Borromean windows of AAABB and its parts, in exponential wells

Particles move in the three-dimensional continuum at zero total momentum, with H = Σkᵢpᵢ² + gΣxᵢⱼ v(rᵢⱼ), p = −i∇ and v(r) = −exp(−r). Here k = ħ²/2m is 1 for A and 1/3 for B, and x is 1.5 for AA, 1 for AB and 0.25 for BB. Like particles are bosons. For AAA, AAB, ABB, AAAB, AABB and AAABB, numbered as written, bound the critical g above which H has negative spectrum. Which can be bound while none of their parts is?

Bounds are rounded outwards (lower ones down, upper ones up), which can only narrow a proved window. The table's ratios come from the printed bounds, and are also rounded outwards.

Counting nodes at zero energy shows that p² + gv first binds at g₀ ∈ [1.4457, 1.4458]. So a pair binds at g₀(kᵢ + kⱼ)/x, which is in [1.927, 1.928] for AA, [1.927, 1.928] for AB and [3.855, 3.856] for BB.
If the kinetic energy T is at least Σaᵢⱼpᵢⱼ², with each pᵢⱼ conjugate to rᵢⱼ, then H ≥ 0 for g ≤ g₀ min(a/x). The naive shares (kᵢ + kⱼ)/(number of bodies − 1) drop each pair's overall motion, and Hall and Post's (kᵢ + kⱼ)(mᵢ + mⱼ)/Σm do not. Better still, take a simplex with squared edges Dᵢⱼ, put (Dⱼₗ − Dᵢₗ)/2Dᵢⱼ of each spectator's pₗ into pᵢⱼ, match T whenever pᵢ = −pⱼ and the rest vanish, and tune D until a is nearly proportional to x. Shares and their equations are exact rationals, used unrounded, and decimals of a/x are rounded down. In the other direction, a trial state has negative energy above g = ⟨T⟩/⟨−Σxv⟩.

AAA. For AA, the naive a/x = 2/3 gives 0.963, and Hall and Post's 8/9 gives 1.285. A Gaussian with ⟨r²⟩ ≈ 15.1 has ⟨T⟩ ≤ 0.5974 and ⟨Σxv⟩ ≤ −0.3075, so its energy is negative from g = 1.943.

AAB. For AA and AB, the naive a/x = (2/3, 2/3) gives 0.963, and Hall and Post's (8/15, 16/15) gives only 0.771. Edges D₁₂ = 36 and D₁₃ = 29 give p₁₂ = (p₁ − p₂)/2 and p₁₃ = (p₁ − p₃)/2 − (7/58)p₂. Matching needs
a₁₂ + (648/841) a₁₃ = 2
(1/4) a₁₂ + (962/841) a₁₃ = 4/3
so T = (53/40) p₁₂² + (841/960) (p₁₃² + p₂₃²). Now a/x ≥ (0.8833, 0.8760), and nothing binds up to 1.266. A Gaussian with ⟨r²⟩ ≈ (17.1, 14.0) has ⟨T⟩ ≤ 0.4570 and ⟨Σxv⟩ ≤ −0.2376, so its energy is negative from g = 1.924.

ABB. For AB and BB, the naive a/x = (2/3, 4/3) gives 0.963, and Hall and Post's (16/21, 16/7) gives 1.101. Edges D₁₂ = 13 and D₂₃ = 12 give p₁₂ = (p₁ − p₂)/2 − (1/26)p₃ and p₂₃ = (p₂ − p₃)/2. Matching needs
(218/169) a₁₂ + (1/4) a₂₃ = 4/3
(72/169) a₁₂ + a₂₃ = 2/3
so T = (1183/1200) (p₁₂² + p₁₃²) + (37/150) p₂₃². Now a/x ≥ (0.9858, 0.9866), and nothing binds up to 1.425. A Gaussian with ⟨r²⟩ ≈ (15.2, 14.1) has ⟨T⟩ ≤ 0.3312 and ⟨Σxv⟩ ≤ −0.1536, so its energy is negative from g = 2.157.

AAAB. For AA and AB, the naive a/x = (4/9, 4/9) gives 0.642, and Hall and Post's (4/9, 8/9) gives 0.642. Edges D₁₂ = 34 and D₁₄ = 27 give p₁₂ = (p₁ − p₂)/2 and p₁₄ = (p₁ − p₄)/2 − (7/54)(p₂ + p₃). Matching needs
(3/2) a₁₂ + 0.7929 a₁₄ ≈ 2
(1/2) a₁₂ + 1.2743 a₁₄ ≈ 1.333
so T ≈ 0.9845 (p₁₂² + p₁₃² + p₂₃²) + 0.6600 (p₁₄² + p₂₄² + p₃₄²). Now a/x ≥ (0.6563, 0.6600), and nothing binds up to 0.948. A Gaussian with ⟨r²⟩ ≈ (16.6, 13.4) has ⟨T⟩ ≤ 0.7328 and ⟨Σxv⟩ ≤ −0.5088, so its energy is negative from g = 1.441.

AABB. For AA, AB and BB, the naive a/x = (4/9, 4/9, 8/9) gives 0.642, and Hall and Post's (1/3, 2/3, 2) gives only 0.481. Edges D₁₂ = 38, D₁₃ = 32 and D₃₄ = 27 give p₁₂ = (p₁ − p₂)/2, p₁₃ = (p₁ − p₃)/2 − (3/32)p₂ − (5/64)p₄ and p₃₄ = (p₃ − p₄)/2. Matching needs
a₁₂ + 1.4102 a₁₃ ≈ 2
(1/4) a₁₂ + 1.4995 a₁₃ + (1/4) a₃₄ ≈ 1.333
0.7119 a₁₃ + a₃₄ ≈ 0.6667
so T ≈ 1.030 p₁₂² + 0.6880 (p₁₃² + p₁₄² + p₂₃² + p₂₄²) + 0.1769 p₃₄². Now a/x ≥ (0.6865, 0.6879, 0.7074), and nothing binds up to 0.992. A Gaussian with ⟨r²⟩ ≈ (17.1, 14.7, 12.6) has ⟨T⟩ ≤ 0.5894 and ⟨Σxv⟩ ≤ −0.3912, so its energy is negative from g = 1.507.

AAABB. For AA, AB and BB, the naive a/x = (1/3, 1/3, 2/3) gives 0.481, and Hall and Post's (8/27, 16/27, 16/9) gives only 0.428. Edges D₁₂ = 57, D₁₄ = 47 and D₄₅ = 38 give p₁₂ = (p₁ − p₂)/2, p₁₄ = (p₁ − p₄)/2 − (5/47)(p₂ + p₃) − (9/94)p₅ and p₄₅ = (p₄ − p₅)/2. Matching needs
(3/2) a₁₂ + 1.4708 a₁₄ ≈ 2
(1/2) a₁₂ + 1.6650 a₁₄ + (1/4) a₄₅ ≈ 1.333
0.9805 a₁₄ + a₄₅ ≈ 0.6667
so T ≈ 0.8059 (p₁₂² + p₁₃² + p₂₃²) + 0.5379 (p₁₄² + p₁₅² + p₂₄² + p₂₅² + p₃₄² + p₃₅²) + 0.1393 p₄₅². Now a/x ≥ (0.5372, 0.5378, 0.5570), and nothing binds up to 0.776. A Gaussian with ⟨r²⟩ ≈ (16.9, 14.2, 11.7) has ⟨T⟩ ≤ 0.8598 and ⟨Σxv⟩ ≤ −0.7300, so its energy is negative from g = 1.178.

Sums of correlated Gaussians (their number and time in brackets) give upper bounds. The last column is the critical g relative to the g at which one of the cluster's pairs first binds, so it is at most 1.
cluster | critical g ≥ | ≤, small basis | ≤, large basis | ratio
AAA | 1.285 | 1.545 (8, 0.3 s) | 1.542 (32, 3.8 s) | [0.666, 0.801]
AAB | 1.266 | 1.539 (8, 0.2 s) | 1.527 (32, 1.7 s) | [0.656, 0.793]
ABB | 1.425 | 1.703 (8, 0.2 s) | 1.693 (32, 1.2 s) | [0.739, 0.879]
AAAB | 0.948 | 1.229 (6, 0.3 s) | 1.218 (28, 7.1 s) | [0.491, 0.633]
AABB | 0.992 | 1.277 (10, 0.8 s) | 1.271 (48, 13 s) | [0.514, 0.660]
AAABB | 0.776 | 1.035 (6, 1.0 s) | 1.028 (28, 21 s) | [0.402, 0.534]
AAA is bound with no bound part for 1.542 < g ≤ 1.927. AAB is bound with no bound part for 1.527 < g ≤ 1.927. ABB is bound with no bound part for 1.693 < g ≤ 1.927. AAAB is bound with no bound part for 1.218 < g ≤ 1.266. AABB has negative spectrum before any pair does, but AAB is only excluded up to 1.266, so which of them binds first is undecided. AAABB has negative spectrum before any pair does, but AAAB is only excluded up to 0.948, so which of them binds first is undecided.